Casimir bounds for spins 1/2 on a triangular trapezohedron

All 8 sites have spin s = 1/2. H = Σ J Sᵢ·Sⱼ over 12 bonds:
J = 4 on 1–7, 2–8, 3–7, 4–8, 5–7, 6–8
J = 1 on 1–2, 1–6, 2–3, 3–4, 4–5, 5–6
Bound E₀, the lowest of its 256 energies, by splitting H into solvable pieces.

Bounds are rounded outwards (lower ones down, upper ones up). Gaps, the slack and its shares come from the printed numbers.

If H is a sum of pieces, E₀ is at least the sum of their lowest eigenvalues. S(A) sums the spins on the sites A, so S(A)² = Σ s(s+1) + 2Σ Sᵢ·Sⱼ. Two such spins of sizes a and b, coupled to c (written a ⊗ b → c), have S(A)·S(B) = [c(c+1) − a(a+1) − b(b+1)]/2. Images are under the 12 symmetries generated by (2 6)(3 5) and (1 2 3 4 5 6)(7 8).

Minimizing each bond, E₀ ≥ −6×(1/2)×(1/2 + 1) − 6×4×(1/2)×(1/2 + 1) = −22.5. That would need S₁·S(2,6,7) = −3×0.75 = −2.25, below its minimum −1.25.

A star is a site with some of its neighbours. A linear program shares the couplings among stars:
  0.5 S₁·S(2,6,7) ≥ −0.5×(1/2)×(3/2 + 1) = −0.625; likewise S₂·S(1,3,8), S₃·S(2,4,7), S₄·S(3,5,8), S₅·S(4,6,7) and S₆·S(1,5,8)
  3.5 S₇·S(1,3,5) ≥ −3.5×(1/2)×(3/2 + 1) = −4.375; likewise S₈·S(2,4,6)
Pairs in several pieces get their full J: 2×0.5 = 1 on 1–2; 3.5 + 0.5 = 4 on 1–7 (and pairs equivalent by symmetry). So E₀ ≥ −6×0.625 − 2×4.375 = −12.5. Bicliques such as S(1,3)·S(2,7) gain nothing.

Any state's mean energy bounds E₀ from above. A collinear state with 2, 4, 6, 7 down satisfies every bond and gives −6×1 − 6×0.25 = −7.5. In a coupled state Sᵢ acts as gᵢS(A) (projection theorem), with g = 1 at first. Joining A to B adds the energy K times the product S(A)·S(B), where K = Σ J gᵢgⱼ over the bonds between them:
  Align S(1,3,5) to 3/2: g = 1/3.
  Align S(2,4,6) to 3/2: g = 1/3.
  S(2,4,6) with S₈, 3/2 ⊗ 1/2 → 1: product (2 − 3.75 − 0.75)/2 = −1.25, K = 3×4×(1/3) = 4, energy −5; g scales by (3.75 − 1.25)/2 = 5/4 and −1/4.
  S(2,4,6,8) with S₇, 1 ⊗ 1/2 → 3/2: product (3.75 − 2 − 0.75)/2 = 0.5, K = 0, energy 0; g scales by (2 + 0.5)/3.75 = 2/3 and 1/3.
  S(1,3,5) with S(2,4,6,7,8), 3/2 ⊗ 3/2 → 0: product (0 − 3.75 − 3.75)/2 = −3.75, K = 6×1×(5/18)×(1/3) + 3×4×(1/3)×(1/3) = 17/9, energy −85/12.
So E₀ ≤ −5 − 85/12 = −145/12, with S = 0.

method | certified E₀ | relative gap to −12.200
12 bonds | ≥ −22.500 | 84%
+ 32 stars | ≥ −12.500 | 2.5%
+ 6 bicliques | ≥ −12.500 | 2.5%
+ mixtures of S(A)², S(B)², S(A)·S(B) (<0.1 s) | ≥ −12.500 | 2.5%
SDP, ⟨O†O⟩ ≥ 0 for O linear in the spins (6 moments, <0.1 s) | ≥ −22.501 | 84%
SDP, O quadratic (34 moments, <0.1 s) | ≥ −12.216 | 0.13%
collinear | ≤ −7.500 | 39%
coupled | ≤ −12.083 | 0.96%
diagonalization (blocks ≤ 28, <0.1 s) | −12.201 to −12.200 | 0

Uncertified ⟨Sᵢ·Sⱼ⟩, averaged over images, in the ground state (coupled state in brackets): −0.380 (−0.347) on 1–2, −0.413 (−0.417) on 1–7. The last split's slack, −12.2 + 12.5 = 0.3, divides among its pieces by how far their means in that state (from unrounded correlations) exceed their minima:
piece | mean | minimum | share with images
0.5 S₁·S(2,6,7) | −0.5863 | −0.625 | 77%
3.5 S₇·S(1,3,5) | −4.341 | −4.375 | 23%

Diagonalization finds S = 0 for the ground state. It puts other total spins, led by 1, above −11.138, so at least 1.062 higher.